Ground-state bootstrap of two coupled Kerr oscillators with one-photon driving

Bosonic modes a and b have, with no cut-off on the number of quanta,
  H = a†²a² − a†a − 3(a† + a) + b†²b² − b†b − 3(b† + b) + (a†²b + b†a²) − (a†b† + ab).
Bound its lowest eigenvalue E₀ on both sides.

Bounds, including derived ones, are rounded outwards (lower ones down, upper ones up). Widths and growth factors come from the printed numbers.

Means are taken in a ground state, averaged over complex conjugation, so they are real. The equations of motion are
  [a, H] = 2a†a² + 2a†b − a − b† − 3
  [b, H] = 2b†b² + a² − a† − b − 3
Stationarity, ⟨[O, H]⟩ = 0, gives
  O = a: 2⟨a†a²⟩ + 2⟨b†a⟩ − ⟨a⟩ − ⟨b⟩ − 3 = 0
  O = b: 2⟨b†b²⟩ + ⟨a²⟩ − ⟨a⟩ − ⟨b⟩ − 3 = 0
  O = a²: 4⟨a†a³⟩ + 4⟨a†ab⟩ − 2⟨b†a⟩ − 6⟨a⟩ + 2⟨b⟩ = 0
  O = a†b: −2⟨a†b†a²⟩ + 2⟨b†²ab⟩ + ⟨a†a²⟩ − 2⟨b†ab⟩ − ⟨a²⟩ + ⟨b²⟩ − 3⟨a⟩ + 3⟨b⟩ = 0
  O = ab: 2⟨a†a²b⟩ + 2⟨b†ab²⟩ + ⟨a³⟩ + 2⟨b†²a⟩ − ⟨a†a⟩ − 2⟨ab⟩ − ⟨b†b⟩ − 3⟨a⟩ − 3⟨b⟩ − 1 = 0
No operator lowers the ground energy, so ⟨O†[H, O]⟩ ≥ 0:
  O = a: −2⟨a†²a²⟩ − 2⟨b†a²⟩ + ⟨a†a⟩ + ⟨ab⟩ + 3⟨a⟩ ≥ 0
  O = a†: 2⟨a†²a²⟩ + 2⟨b†a²⟩ + 3⟨a†a⟩ − ⟨ab⟩ − 3⟨a⟩ − 1 ≥ 0
  O = b: −2⟨b†²b²⟩ − ⟨b†a²⟩ + ⟨ab⟩ + ⟨b†b⟩ + 3⟨b⟩ ≥ 0
  O = b†: 2⟨b†²b²⟩ + ⟨b†a²⟩ − ⟨ab⟩ + 3⟨b†b⟩ − 3⟨b⟩ − 1 ≥ 0
  O = a†a: −4⟨b†a²⟩ + ⟨ab⟩ + 3⟨a⟩ ≥ 0
  O = a†b: 2⟨a†²b†a²b⟩ − 2⟨a†b†²ab²⟩ − ⟨a†b†a³⟩ + 2⟨b†²a²b⟩ + ⟨a†a²b⟩ + 4⟨a†b†ab⟩ − ⟨b†ab²⟩ − 2⟨b†²b²⟩ − ⟨b†a²⟩ + 3⟨a†ab⟩ − 3⟨b†ab⟩ + 2⟨ab⟩ + 3⟨b⟩ ≥ 0

For a short certificate, H equals −20.6 + v†Gv, where the positive pivots of G's Gaussian elimination show that it is a sum of squares:
  v = (a², b†b, a†a, b, a, b†, a†, 1), G = [0.7109, 0, 0, 1, −0.5721, 0, 0, 0.053; 0, 1, 0, 0.5556, 0.4003, −0.5556, −0.4003, −2.835; 0, 0, 0.2891, 0.1997, 0.49457, −0.1997, 0.07753, −1.569; 1, 0.5556, 0.1997, 3.027, −0.0439, 0, −0.4831, −4.412; −0.5721, 0.4003, 0.49457, −0.0439, 1.5608, −0.5169, −0.053, −4.232; 0, −0.5556, −0.1997, 0, −0.5169, 0.643, 0.0439, 1.9676; 0, −0.4003, 0.07753, −0.4831, −0.053, 0.0439, 0.2881, 1.15447; 0.053, −2.835, −1.569, −4.412, −4.232, 1.9676, 1.15447, 19.6689], pivots ≈ 0.71, 1.0, 0.29, 1.2, 0.061, 0.014, 0.0071, 0.15
So E₀ ≥ −20.6.

By themselves, squares O†O with O above degree 2 add nothing, since their leading terms can't cancel. They count in the rows that impose both ⟨O†O⟩ ≥ 0 and ⟨O†[H, O]⟩ ≥ 0. The table has the least and greatest ⟨H⟩ that the constraints allow, for all O up to a degree, from exactly checked semidefinite duals. The width between them is relative to 1.32, the best upper bound's gain over the best coherent state, whose energy is about −17.023.

constraints | free moments | lower | upper | width | seconds
squares only | 37 | −18.87 | none | — | 0.05
both, degree 2 | 55 | −18.85 | −12.39 | 4.9 | 0.1
both, degree 3 | 126 | −18.361 | −18.16 | 0.15 | 2
both, degree 4 | 236 | −18.344142 | −18.278 | 0.050 | 22

A trial state with 30 oscillator states a mode gives E₀ ≤ −18.344126. With constraints left out at degree 3, each bound's distance from the opposite end of the best interval, [−18.344142, −18.344126], grows by the factor in brackets:

restriction | lower | upper
O above degree 2 only annihilates | −18.62 (×16) | −16.78 (×8.5)
O above degree 2 has at most one creation operator | −18.46 (×6.9) | −17.79 (×3.0)
no O above degree 2 mixes modes | −18.50 (×9.2) | −17.40 (×5.1)
⟨O†[H, O]⟩ ≥ 0 only to degree 2, stationarity kept | −18.401 (×3.4) | −17.86 (×2.6)
⟨O†O⟩ only to degree 2 | −18.59 (×15) | −16.87 (×8.0)

With ⟨H⟩ at most the trial state's energy, the constraints bound other means, beside uncertified values.

mean of | certified at degree 3 | an optimum with squares only
a†a | [2.815, 2.862] | 2.92
b†b | [2.653, 2.675] | 2.72
a†²a² | [7.06, 7.33] | 7.49
a† + a | [2.070, 2.085] | 2.10
a†² + a² | [−1.53, −1.41] | −1.64
a†b + b†a | [0.05, 0.19] | 0.20
a†b† + ab | [5.216, 5.257] | 5.38
a†b†ab | [7.64, 7.78] | 8.36

The best coherent state, rounded to a = 1 + 1.4i and b = 1.2 − i, gives E₀ ≤ −16.988. The ratio ⟨a†²a²⟩/⟨a†a⟩² is in [0.861, 0.926], so the number distribution is narrower than Poisson's.